Ground state of 34 particles with the Coulomb repulsion 1/r in a 2D harmonic trap

34 identical classical particles move in 2 dimensions, each with the energy U = ρ²/2 at distance ρ from the centre. Each of the 561 pairs adds v = 1/r, with r the straight-line distance. Enclose the lowest energy E₀ over all configurations.

Bounds are rounded outwards (lower ones down, upper ones up). Gaps come from the printed bounds.

The tangent in r² at r = 3.24 gives v ≥ 0.46296 − 0.014701r² (rounded outwards). As Σ_pairs r² ≤ 34 Σρ², each particle is left with U − 0.499834ρ² ≥ 0, and E₀ ≥ 259.7. A regular 34-gon at ρ = 2.7 has the distances 0.498, 0.992, 1.478, 1.951, 2.407, 2.843, 3.254, 3.638, 3.991, 4.309, 4.591, 4.834, 5.035, 5.194, 5.308, 5.377, 5.4. Unrounded, they give v = 2.007, 1.008, 0.6767, 0.5126, 0.4155, 0.3518, 0.3073, 0.2749, 0.2506, 0.2321, 0.2178, 0.2069, 0.1986, 0.1925, 0.1884, 0.1860, 0.1852, with U = 3.645, so E₀ ≤ 372.8.

The best of 600 numerical descents (3 mirror lines), with its particles grouped by ρ, and with distances and energies from the unrounded positions:
particles | ρ | azimuths φ (°) | nearest r | ΣU | Σv within
1 | 0 | – | 1.093 | 0 | 0
6 | 1.09 to 1.12 | 37 97 157 217 277 337 | 1.09 to 1.11 | 3.677 | 9.903
12 | 2.02 to 2.25 | 7 37 66 97 127 157 186 217 247 277 306 337 | 1.09 to 1.11 | 26.986 | 28.094
15 | 3.15 to 3.27 | 0 23 50 73 97 120 143 170 193 217 240 263 290 313 337 | 1.09 to 1.17 | 77.124 | 31.647
Pairs between rows add 5.421 (1 with 2), 5.677 (1 with 3), 4.679 (1 with 4), 36.752 (2 with 3), 28.971 (2 with 4), 64.431 (3 with 4). The total, verified and rounded up, gives E₀ ≤ 323.37.

Let K(x, x′) = Σ_m K_m(ρ, ρ′) cos m(φ − φ′). If each K_m is a positive semidefinite form in a few functions of ρ, then Σ_ij K, with i = j included, is a sum of squares. Subtracting it and sharing the one-body terms among the pairs gives E₀ ≥ 561 min [v − 2K(x, x′) + W(x) + W(x′)] with W = [U − K(x, x)]/33. With functions adapted to the trial configuration above, a semidefinite program picks K at sampled positions, and the minimum is then bounded rigorously on small cells, and far out by the growth of U. Its dual, the relaxed optimum, is a pair distribution that no configuration need have. The table gives its (uncertified) particle count and mean ρ in zones cut midway between the rows above. Gaps are relative to 34a|v′(a)| = 30.6, with a = 1.11 the median nearest distance.
functions for m = 0, 1, … | relaxed optimum | lower bound | gap | seconds
4 2 2 2 1 1 | 0.02 at 0.16, 7.68 at 0.86, 20.88 at 2.49, 5.42 at 3.31 | 307.0 | 53% | 6.2
5 3 3 3 2 2 1 1 1 | 0.4 at 0.44, 6.01 at 0.99, 9.62 at 2, 17.97 at 2.97 | 316.67 | 22% | 6.8
7 5 5 4 4 3 3 3 2 2 1 1 1 | 0.99 at 0.38, 5.59 at 1.12, 11.64 at 2.04, 15.78 at 3.14 | 322.30 | 3.5% | 9.4
9 8 7 7 6 6 5 5 4 4 3 3 3 2 2 2 1 1 1 | 0.99 at 0.01, 6.21 at 1.12, 11.32 at 2.11, 15.48 at 3.19 | 323.15 | 0.72% | 28
11 9 9 8 8 8 7 7 6 6 5 5 4 4 4 3 3 3 2 2 2 1 1 1 1 | 1 at 0.03, 5.98 at 1.11, 11.52 at 2.1, 15.5 at 3.19 | 323.17 | 0.65% | 41

A harmonic costs nothing on a thin ring where its own sum vanishes. On the trial's largest row, the unrounded angles give Σ_ij cos m(φ − φ′) = 0, 0, 0.14, 0, 0, 0.24, 0, 0, 0.5, 0, 0, 1.73, 0, 0 for m = 1 to 14. Most of the best kernel's gap of 0.20 is lost in passing from sampled positions to whole cells.

The number n of particles with ρ < 2.6875 is 19 in the trial and 18.5 in the best kernel's relaxed optimum. Once n is fixed, pairs with two, one or no particles there can have separate minima. For n = 19 a new kernel gives 171 × 0.576748 + 285 × 0.575972 + 105 × 0.575386 ≥ 323.19. One more kernel is made for n = 0 to 18 together and one for n = 20 to 34 together (53 s in all), and each n takes the best bound from any kernel, the earlier ones included:
n | E, at least
0 to 12 | 323.38
13 | 323.35
14 | 323.32
15 | 323.29
16 | 323.26
17 | 323.22
18 to 19 | 323.19
20 | 323.22
21 | 323.28
22 | 323.33
23 to 34 | 323.38
Bounds above 323.37 rule out all but n = 13 to 22 for a ground state. In all, 323.19 ≤ E₀ ≤ 323.37, a gap of 0.59% against the tangent's 208%.